A particle in a floor plan of six rectangles

· A · ·
· B · ·
C D E F

The columns are 1, 4, 4 and 2 wide, and the rows, from the top, 1, 2 and 4 high. Bound the lowest eigenvalue λ of the continuum −∇² in the lettered region, with ψ = 0 on its walls. Is the five-point finite-difference eigenvalue a bound here?

Bounds are rounded outwards (lower ones down, upper ones up). Gaps and percentages come from the printed bounds.

Enlarging the region lowers λ, so the enclosing 11×7 box gives λ ≥ π²(1/121 + 1/49) ≥ 0.2829. Rounding it into a disc of the same area 56 also lowers it (Faber–Krahn), so λ ≥ 2.4048²π/56 ≥ 0.3244. Along a wall-to-wall chord of length ℓ, the kinetic energy is at least π²/ℓ² per unit probability. Summed over the axis-parallel chords through a point, 1/ℓ² is 1/121 + 1/49 = 170/5929 in D; 1/121 + 1/16 = 137/1936 in C, E and F; 1/49 + 1/16 = 65/784 in A and B. So λ ≥ 170π²/5929 ≥ 0.2829.

The inscribed 11×4 rectangle CDEF gives λ ≤ 137π²/1936 ≤ 0.6985. A better trial state mixes the normalized ground states of two rectangles, each extended by zero: u₁ on CDEF (11×4, level 0.6985) and u₂ on ABD (4×7, level 0.8183). Where they overlap, (∫uᵢuⱼ, ∫∇uᵢ·∇uⱼ) is (0.391, 0.111) for u₁u₂. These are rounded to the safe side, and ψ = 5u₁ + 3u₂ has ∫ψ² ≥ 45.73 and ∫|∇ψ|² ≤ 28.1572, so λ ≤ 0.6158.

Hersch's method gives each shared edge its own number p, and adds p∫ψ² over that edge to the energy on one side and −p∫ψ² on the other, which changes nothing in total. Each rectangle then separates into intervals with these Robin coefficients at their ends (∞ at walls), and λ is at least the lowest rectangle's level. The table gives each interval's two coefficients and its ground state, with rounded constants and coordinates measured within the rectangle, and adds up the exact levels, each rounded down.

rectangle | x ends: ground state | y ends: ground state | level ≥
A | (∞, ∞): sin(πx/4) | (−1.03, ∞): sinh(0.301(1−y)) | 0.616 − 0.091 = 0.525
B | (∞, ∞): sin(πx/4) | (−0.43, 1.03): sinh(0.321(2−y) + 0.32) | 0.616 − 0.103 = 0.513
C | (∞, −1.03): sinh(0.301x) | (∞, ∞): sin(πy/4) | −0.091 + 0.616 = 0.525
D | (1.03, 0.33): sin(0.449x + 0.41) | (∞, 0.43): sin(0.557y) | 0.201 + 0.310 = 0.511
E | (−0.33, 0.56): sinh(0.316(4−x) + 0.64) | (∞, ∞): sin(πy/4) | −0.100 + 0.616 = 0.516
F | (−0.56, ∞): sinh(0.304(2−x)) | (∞, ∞): sin(πy/4) | −0.093 + 0.616 = 0.523

Hence λ ≥ 0.511, set by D. Subdividing tightens this. Each row below uses the optimal p on its grid for the lower bound, and Rayleigh–Ritz with piecewise biquadratic functions for the upper one. Graded parts grow as 1:3:5:… from both ends.

parts per side | numbers p | functions | lower | upper | gap/upper | time
1 | 5 | 11 | 0.513 | 0.567 | 9.5% | 7 ms
2 equal | 34 | 69 | 0.520 | 0.558 | 6.8% | 10 ms
4 equal | 164 | 329 | 0.534 | 0.553 | 3.4% | 20 ms
8 equal | 712 | 1425 | 0.5427 | 0.5512 | 1.5% | 50 ms
8 graded | 712 | 1425 | 0.5465 | 0.5504 | 0.71% | 40 ms
16 graded | 2960 | 5921 | 0.5491 | 0.5503 | 0.22% | 0.2 s

The certificate's 0.511 closes 83% of the gap between Faber–Krahn's 0.3244 and the upper bound 0.5503.

On a box, the five-point Laplacian always underestimates λ. On this region it gives, in floating point:

spacing | inner points | eigenvalue | verdict
1/2 | 189 | 0.5562 | too high
1/3 | 451 | 0.5543 | too high
1/4 | 825 | 0.5532 | too high
1/6 | 1909 | 0.5521 | too high
1/8 | 3441 | 0.5516 | too high
1/12 | 7849 | 0.5510 | too high
1/16 | 14049 | 0.5508 | too high

So it is not a lower bound here.